Barta's bound for the XXZ model on a polyhedron of 6 triangles, 6 pentagons and 2 hexagons

For 18 spins 1/2, H = Σ (−SᵢˣSⱼˣ − SᵢʸSⱼʸ + 2 SᵢᶻSⱼᶻ) over 30 bonds: the path 1–2–…–18, 1–5, 1–13, 2–11, 3–8, 4–6, 5–13, 6–18, 7–18, 9–17, 10–15, 12–14, 14–16, 16–18. Bound the lowest energy E with total Sᶻ = 0, and the step from E to the lowest energy with Sᶻ = 1.

Bounds are rounded outwards (lower ones down, upper ones up) unless marked “about”, and the stars' minima are rounded down. Errors and the step's range come from the printed bounds.

Every exchange element is −1/2, though the graph has odd loops, so E ≥ min Hψ/ψ for any ψ > 0 on the 48,620 configurations with 9 spins down. If a counts antiparallel bonds, ψ = 1 has Hψ/ψ = 15 − 1.5a. As a is at most 24 and averages 30×2×9×9/(18×17) = 270/17, −21 ≤ E ≤ −8.823.

Take ψ = tᵃ with t = 1.43. Exchanging an antiparallel bond's spins adds −½t^(the change in a) to the diagonal energy. The worst configuration at each a:
a | configurations | down spins of the worst | Hψ/ψ
24 | 4 | {1,3,6,7,9,11,13,15,16} | −9 − ½(6t⁻¹ + 12t⁻² + 6t⁻⁴) ≥ −14.750
23 | 36 | {1,3,6,7,9,11,13,14,16} | −8 − ½(t + 1 + 7t⁻¹ + 9t⁻² + 5t⁻⁴) ≥ −14.462
22 | 324 | {1,3,5,6,7,9,11,14,15} | −7 − ½(t² + 2t + 3 + 4t⁻¹ + 5t⁻² + 7t⁻⁴) ≥ −14.411
21 | 1000 | {3,5,6,7,9,11,13,14,15} | −6 − ½(2t² + 4t + 1 + 4t⁻¹ + 4t⁻² + 6t⁻⁴) ≥ −14.499
20 | 2496 | {2,3,5,6,7,9,12,14,15} | −5 − ½(2t² + 2t + 6 + 3t⁻¹ + 5t⁻² + t⁻³ + t⁻⁴) ≥ −14.037
19 | 3984 | {1,2,4,6,7,9,12,14,15} | −4 − ½(2t² + 2t + 9 + 4t⁻¹ + 2t⁻²) ≥ −13.863
18 | 5684 | {1,5…9,11,14,15} | −3 − ½(t⁴ + t³ + 2t² + 3t + 3 + 2t⁻¹ + 5t⁻² + t⁻⁴) ≥ −14.285
17 | 6900 | {3,5,6,7,9,10,13,14,15} | −2 − ½(t⁴ + t³ + 3t² + 5t + 1 + 2t⁻¹ + 2t⁻² + 2t⁻⁴) ≥ −14.123
16 | 7212 | {1,5…10,12,14} | −1 − ½(2t⁴ + t³ + 3t² + 2t + 3 + t⁻¹ + t⁻² + 2t⁻³ + t⁻⁴) ≥ −13.697
15 | 6636 | {1,5…10,12,15} | −½(2t⁴ + 2t³ + 3t² + 3t + 1 + 2t⁻¹ + t⁻² + t⁻³) ≥ −13.933
14 | 5424 | {1,5…10,14,15} | 1 − ½(3t⁴ + 2t³ + 2t² + 3t + 2 + t⁻¹ + t⁻²) ≥ −13.981
13 | 4080 | {1,5…10,13,14} | 2 − ½(3t⁴ + 3t³ + 3t² + t + 1 + 2t⁻¹) ≥ −13.641
12 | 2508 | {1,5…10,13,15} | 3 − ½(4t⁴ + 4t³ + 2t² + 2t) ≥ −14.687
11 | 1200 | {4…12} | 4 − ½(4t⁴ + 3t³ + 3t² + t) ≥ −12.532
10 | 684 | {1,4…10,13} | 5 − ½(4t⁴ + 2t³ + 4t²) ≥ −10.378
9 | 340 | {3…8,12,13,14} | 6 − ½(5t⁴ + 4t³) ≥ −10.303
8 | 72 | {1…5,8,9,10,11} | 7 − ½(4t⁴ + 2t³ + 2t²) ≥ −6.333
7 | 24 | {1…9} | 8 − ½(3t⁴ + 2t³ + 2t²) ≥ −3.242
6 | 12 | {1…8,13} | 9 − ½(4t⁴ + 2t³) ≥ −2.288
So E ≥ −14.750. Raising t worsens the row a = 12, and lowering it a = 24. Numerically, those values of a hold 0.0083% and 4.0% of the true state's weight.

For comparison, a star of d bonds with Sᶻ = m has its lowest level at −Δ/4 − ½√((d+1)²/4 + (Δ² − 1)m²) if |m| ≤ (d − 1)/2, where Δ = 2 is the zz coupling. Its polarized states, at Δd/4, lie higher. H is half the sum of the stars of 3 and 4 bonds around every site, with the minima −0.5 − ½√(2² + 3×1²) and −0.5 − ½√(2.5² + 3×1.5²), so E ≥ ½(−12×1.823 − 6×2.303) = −17.847.

The eigenvector certifies −13.19902 ≤ E ≤ −13.19901. Barta's and Rayleigh's bounds, each optimized, with parameters counted after symmetry and errors relative to that upper end:
  tᵃ (1 parameter, 0.1 s): −14.740 (12%) and −12.997 (1.5%)
  a factor per bond (4 parameters, 0.1 s): −14.431 (9.3%) and −13.027 (1.3%)
  + pairs at distance 2 (10 parameters, 0.2 s): −13.957 (5.7%) and −13.117 (0.62%)
  + all pairs (16 parameters, 0.3 s): −13.795 (4.5%) and −13.147 (0.39%)
Rayleigh's best t is about 1.658, and at its unrounded value Barta's bound is about −25.6.

With 8 spins down, such functions give [−13.548, −12.747]. So by them alone the step lies between −13.548 + 13.147 = −0.401 and −12.747 + 13.795 = 1.048, which doesn't even show its sign. That sector's eigenvector certifies [−12.80459, −12.80458], and the two eigenvectors narrow the difference to [0.39442, 0.39444].